Two spin-½ fermions in a row of four wells, in one dimension

Two spin-½ fermions (ħ = m = 1) move in the continuum on the whole line, in the potential v(x) = −3/cosh²(x + 3.5) − 3/cosh²(x + 0.5) − 3/cosh²(x − 1.5) − 3.5/cosh²(x − 3.5). They have the softened dipolar repulsion w(r) = 0.5/(r² + 0.5625)^(3/2). E is the lowest singlet, and E′ the lowest triplet.

Bounds, including those on v, orbital energies and Onsager's cost, are rounded outwards (lower ones down, upper ones up). Tabulated gaps come from the printed numbers.

Cutting the line at ±7 with Neumann conditions can only lower E, and v ≥ −0.013 outside. With one or two particles out there, their repulsion dropped and the rest bounded as below, the energy is at least −3.003 − 0.013 = −3.016 or −2 × 0.013 = −0.026. So a lower bound for |x| < 7 holds on the whole line, up to −3.016.

Inside the cuts, orbitals 1 to 4 have energies of at least −3.003, −2.626, −2.166, −2.045. Dropping w gives E ≥ −2 × 3.003 = −6.006.

Onsager: w is positive definite, so the two particles with countercharges 0, 0.2, 0.6 and 0.5 at −3.5, −0.5, 1.5 and 3.5 have energy ≥ 0, self-terms included. In place of their repulsion, v gains 0.2w(|x + 0.5|) + 0.6w(|x − 1.5|) + 0.5w(|x − 3.5|), at a cost of ½(2 + 0² + 0.2² + 0.6² + 0.5²)w(0) + 0.42w(2) + 0.1w(4) ≤ 1.593. The new levels inside the cuts give E ≥ −2 × 2.558 − 1.593 = −6.709, worse than dropping w.

A preliminary trial state gives E ≤ −5.71. Bazley's inequality w ≥ P[P(w + c)⁻¹P]⁻¹P − c holds for any projection P and shift c > 0. If P keeps the orbital products with energy under the cutoff −5.71 + c, all others stay at or above −5.71, and a finite matrix gives the bound. For the orbitals (1,1) alone, ⟨w⟩ ≈ 0.397 would become 1/1.887 − 0.3 ≈ 0.230 at c = 0.3. The cutoff −5.41 keeps (1,1) and (1,2), where 1/(w + 0.3) ≈ [[1.887, −0.235], [−0.235, 1.834]]. From unrounded entries and orbital energies, H becomes [[−5.7663, 0.0691], [0.0691, −5.3738]], which gives −5.779. The best trial state's main configurations in the first eight orbitals have these uncertified weights.
orbitals | energy | in that matrix's lowest state | in the best trial state
(1,1) | −2 × 3.003 = −6.006 | 0.9716 | 0.8719
(2,2) | −2 × 2.626 = −5.252 | left out | 0.0545
(1,2) | −3.003 − 2.626 = −5.629 | 0.0284 | 0.0417
(1,3) | −3.003 − 2.166 = −5.169 | left out | 0.0189
(2,3) | −2.626 − 2.166 = −4.792 | left out | 0.0040
(3,3) | −2 × 2.166 = −4.332 | left out | 0.0027
(1,4) | −3.003 − 2.045 = −5.048 | left out | 0.0022
all others | – | under 0.0005 | 0.0041

Rayleigh–Ritz with walls at ±7 gives upper bounds, and gaps are relative to w's effect, 0.291.
c | cutoff | Neumann states | lower | upper | gap | time
0.3 | −5.41 | 2 | −5.78 | −5.62 | 55% | 30 ms
0.7 | −5.01 | 5 | −5.738 | −5.696 | 14% | 30 ms
2 | −3.71 | 13 | −5.7192 | −5.7104 | 3.0% | 30 ms
5 | −0.71 | 52 | −5.7156 | −5.7141 | 0.52% | 40 ms
10 | 4.29 | 136 | −5.71511 | −5.71488 | 0.079% | 50 ms
30 | 24.29 | 461 | −5.7150471 | −5.7150384 | 0.0030% | 0.22 s
So −5.7150471 ≤ E ≤ −5.7150384. Even without w, the enclosures of the orbital energies would leave a gap of 3.4×10⁻⁶. The trial state has ⟨w⟩ ≈ 0.196 and largest natural occupations 1.8558, 0.1336, 0.0097, 0.0007, with under 0.01, 0.31, 0.87 and 0.82 particles nearest to x = −3.5, −0.5, 1.5 and 3.5.

The same method encloses the other state.
state | bound without w (inside the cuts) | main orbitals and weight | lower | upper | minus E
lowest triplet | −5.629 | (1,2), 99% | −5.5654098 | −5.5654020 | [0.1496286, 0.1496451]

Other repulsions give:
w | E | E′ − E
0.05/(r² + 0.5625)^(3/2) | [−5.96618, −5.96617] | [0.34514, 0.34516]
0.125/(r² + 0.5625)^(3/2) | [−5.91259, −5.91257] | [0.30153, 0.30157]
0.25/(r² + 0.5625)^(3/2) | [−5.83431, −5.83429] | [0.23923, 0.23926]
0.75/(r² + 0.5625)^(3/2) | [−5.63363, −5.63361] | [0.09516, 0.09520]